Seven quantum particles joined as a network of 14 bonds: bounds from springs

Seven distinguishable particles of mass 1, except that numbers 3 and 4 have mass 4, move in the three-dimensional continuum at zero total momentum. They are bonded along 15, 16, 17, 23, 24, 25, 34, 36, 37, 46, 47, 56, 57, 67, and H = Σpᵢ²/2mᵢ + Σ_bonds v(r), with ħ = 1. Bound the ground-state energy E for v = −1/r and v = r⁴.

Bounds are rounded outwards (lower ones down, upper ones up), and the constants in their formulas in the safe direction. Percentages come from the printed numbers.

If the kinetic energy is at least Σap², with each p conjugate to its bond, then E is at least the sum of the lowest levels e(a) of ap² + v. The naive split divides each particle's 1/2m equally among its bonds. Any springs kr²/2 on the bonds give a split that wastes nothing: if their ground state has ⟨r²⟩ = (3/2)D on a bond, then a = kD²/2 and p = Σₗ⟨rₗ·r⟩pₗ/⟨r²⟩ (optimized Hall–Post). In the tables D, a and e are rounded down in turn, and sums count each bond of a row. For k = 1 the normal modes' z = ω² solve (4z − 5)(z − 6)(4z⁴ − 59z³ + 304z² − 635z + 442) = 0, and are 1.25, 1.43, 2.86, 4.67, 5.79, 6, so Σω = ΣD ≈ 11.02.
bonds | naive a | D | a
15 | 1/6 + 1/8 = 7/24 | 0.96144 | 0.46218
16, 17 | 1/6 + 1/10 = 4/15 | 0.92861 | 0.43115
23, 24 | 1/6 + 1/32 = 19/96 | 0.76124 | 0.28974
25 | 1/6 + 1/8 = 7/24 | 1.00027 | 0.50027
34 | 1/32 + 1/32 = 1/16 | 0.44721 | 0.09999
36, 37, 46, 47 | 1/32 + 1/10 = 21/160 | 0.66735 | 0.22267
56, 57 | 1/8 + 1/10 = 9/40 | 0.87347 | 0.38147
67 | 1/10 + 1/10 = 1/5 | 0.81649 | 0.33332

For v = −1/r, scaling gives e(a) = −0.25/a. The best springs obey k ∝ 1/D^(3/2), solved by iteration (0.06 s) and rounded.
bond | naive e | e at k = 1 | tuned k | D | a | e
15 | −0.858 | −0.541 | 0.086 | 3.0469 | 0.3991 | −0.627
16 (×2) | −0.938 | −0.580 | 0.1 | 2.6905 | 0.3619 | −0.691
23 (×2) | −1.264 | −0.863 | 0.22 | 1.6221 | 0.2894 | −0.864
25 | −0.858 | −0.500 | 0.1 | 2.7109 | 0.3674 | −0.681
34 | −4.000 | −2.501 | 1 | 0.5892 | 0.1735 | −1.441
36 (×4) | −1.905 | −1.123 | 0.33 | 1.2408 | 0.2540 | −0.985
56 (×2) | −1.112 | −0.656 | 0.13 | 2.3227 | 0.3506 | −0.714
67 | −1.250 | −0.751 | 0.19 | 1.7747 | 0.2992 | −0.836
Summing over bonds gives E ≥ −21.214 (naive), −12.983 (k = 1) and −12.063 (tuned k). Parabolas α + 2.08 kr²/2 that touch v lie above it, so envelope theory gives Σα + (3/2)Σω ≤ −16.071 + 7.430 × √2.08, and E ≤ −5.355. A Gaussian with variances sD has ⟨H⟩ ≤ 1.8575/s − 8.7179/√s, so E ≤ −10.229 at s = 0.182. Write it as exp(−ρ²/4s). Any function of this hyperradius ρ sees at most −0.41278∇² − 35.420/ρ in 18 dimensions, the operator that reproduces those terms, so E ≤ −10.516.
Thus −12.063 ≤ E ≤ −10.516. Relative to the best upper bound, the three splits fall short by 102%, 23% and 15%, and the envelope misses by 49%. Tuning the springs closes 37% of the gap left at k = 1.

For v = r⁴, scaling gives e(a) ≥ 3.79967 a^(2/3). The best springs obey k ∝ D, solved by iteration (0.06 s) and rounded.
bond | naive e | e at k = 1 | tuned k | D | a | e
15 | 1.671 | 2.2713 | 0.95 | 0.99398 | 0.46929 | 2.2945
16 (×2) | 1.574 | 2.1685 | 0.94 | 0.97471 | 0.44652 | 2.2197
23 (×2) | 1.290 | 1.6637 | 0.81 | 0.84409 | 0.28855 | 1.6591
25 | 1.671 | 2.3945 | 1 | 1.04247 | 0.54337 | 2.5301
34 | 0.598 | 0.8185 | 0.53 | 0.54799 | 0.07957 | 0.7029
36 (×4) | 0.981 | 1.3958 | 0.73 | 0.76356 | 0.21280 | 1.3543
56 (×2) | 1.405 | 1.9985 | 0.89 | 0.92917 | 0.38419 | 2.0080
67 | 1.299 | 1.8266 | 0.86 | 0.89353 | 0.34331 | 1.8629
Summing over bonds gives E ≥ 17.701 (naive), 24.5555 (k = 1) and 24.5812 (tuned k). Parabolas α + 3.39 kr²/2 that touch v lie below it, so envelope theory gives Σα + (3/2)Σω ≥ −6.981 + 15.193 × √3.39, and E ≥ 20.992. A Gaussian with variances sD has ⟨H⟩ ≤ 3.7984/s + 158.37 s², so E ≤ 24.892 at s = 0.229. Functions of its hyperradius see at most −0.84409∇² + 0.43992 ρ⁴ in 18 dimensions, so E ≤ 24.811.
Thus 24.5812 ≤ E ≤ 24.811. Relative to the best upper bound, the three splits fall short by 29%, 1.0% and 0.93%, and the envelope misses by 15%. Tuning the springs closes 10% of the gap left at k = 1.